E⊗e Jahn–Teller model with spin–orbit splitting: lowest level of a sector

A doublet (σz = ±1, σ₊ = σ₋† = |↑⟩⟨↓|) couples to the two circular components a and b of an untruncated vibration. In units of a's quantum,
H = a†a + b†b + 2.5σz + (aσ₊ + a†σ₋) + (b†σ₊ + bσ₋).
Enclose the lowest energy E among the states that H connects to |0,0,↑⟩ (no quanta in a, none in b).

Bounds are rounded outwards (lower ones down, upper ones up). Gaps, misses and percentage errors come from the printed numbers.

bσ₋ annihilates |0,0,↑⟩, and a†σ₋ and b†σ₊ alternately generate |0,0,↑⟩, |1,0,↓⟩, |1,1,↑⟩, |2,1,↓⟩, |2,2,↑⟩, …. In this chain d(n) = ⟨n|H|n⟩ and β(n) = ⟨n−1|H|n⟩², counting sites from 0.
|j,j,↑⟩: d(2j) = j + j + 2.5 = 2j + 2.5, β(2j) = j.
|j+1,j,↓⟩: d(2j+1) = (j+1) + j − 2.5 = 2j − 1.5, β(2j+1) = j+1.
Thus d = 2.5, −1.5, 4.5, 0.5, 6.5, 2.5, 8.5, 4.5, … and β = 0, 1, 1, 2, 2, 3, 3, 4, ….

For any weight q > 0, a link can lower the energy by at most qψ(n)² + (β/q)ψ(n−1)², by a completed square. So H ≥ diag R, with R(n) = d(n) − q(n) − β(n+1)/q(n+1) and q(0) = 0. The weights q(2j) = 2j and q(2j+1) = 0.25(j+1) give
R(2j) = 2j + 2.5 − 2j − 4 = −1.5,
R(2j+1) = 2j − 1.5 − 0.25(j+1) − 0.5 = 1.75j − 2.25.
So R = −1.5, −2.25, −1.5, −0.5, −1.5, … and E ≥ R(1) = −2.25.

Now keep sites 0 to 5 exact. For the tail, q(2j) = 1.6j and q(2j+1) = 0.8(j+1) give
R(2j) = 2j + 2.5 − 1.6j − 1.25 = 0.4j + 1.25,
R(2j+1) = 2j − 1.5 − 0.8(j+1) − 0.625 = 1.2j − 2.925.
Beyond site 5, R(n) ≥ R(7) = 0.675 ≥ x = −1.91, so there the pivots of H − x, eliminated inwards by p(n) = d(n) − x − β(n+1)/p(n+1), are at least q(n). From q(6) = 4.8, rounding down:
p(5): 4.41 − 3/4.8 → 3.785
p(4): 8.41 − 3/3.785 → 7.617
p(3): 2.41 − 2/7.617 → 2.147
p(2): 6.41 − 2/2.147 → 5.478
p(1): 0.41 − 1/5.478 → 0.227
p(0): 4.41 − 1/0.227 → 0.004
All are positive, so E ≥ −1.91. The state ψ = (11, −50, 9, −6, 1) has Σψ² = 2739 and Σdψ² = 302.5 − 3750 + 364.5 + 18 + 6.5 = −3058.5, and the links subtract 2(550√1 + 450√1 + 54√2 + 6√2) ≥ 2169.7, so ⟨H⟩ ≤ (−3058.5 − 2169.7)/2739 ≤ −1.908.

The coupling lowers the level by S = d(1) − E ≈ 0.409. Each row is a separate certificate, whose pivots keep more digits than the worked ones.
last site kept | lower (pivots) | upper (chain cut there) | gap/S | time
1 | −2.34 | −1.73 | 1.5 | 3 ms
2 | −1.920 | −1.884 | 0.088 | 3 ms
3 | −1.9153 | −1.9063 | 0.022 | 3 ms
5 | −1.909349 | −1.909298 | 1.2e-4 | 4 ms
6 | −1.9093228 | −1.9093196 | 7.8e-6 | 5 ms
8 | −1.909321211 | −1.909321200 | 2.7e-8 | 5 ms

The bound −2.25 misses by 83% of S, of which 24% is ⟨R⟩ − R(1) and 76% the dropped squares. Uncertified, ⟨a†a⟩ ≈ 0.967, ⟨b†b⟩ ≈ 0.0445 and ⟨σz⟩ ≈ −0.845.

Second-order perturbation theory about site 1 gives −1.5 − 1/4 − 1/6 ≈ −1.9167, which is too low by 1.8% of S.

With the couplings scaled by λ, new round weights, and the miss and S taken from each row's upper bound:
λ | bound from the least R | E | its miss/S
0.25 | −1.5513 | [−1.5261, −1.5260] | 97%
0.5 | −1.6875 | [−1.6036, −1.6035] | 81%
1.5 | −3.125 | [−2.413, −2.412] | 78%
2 | −4.125 | [−3.127, −3.126] | 61%
3 | −7.00 | [−5.34, −5.33] | 44%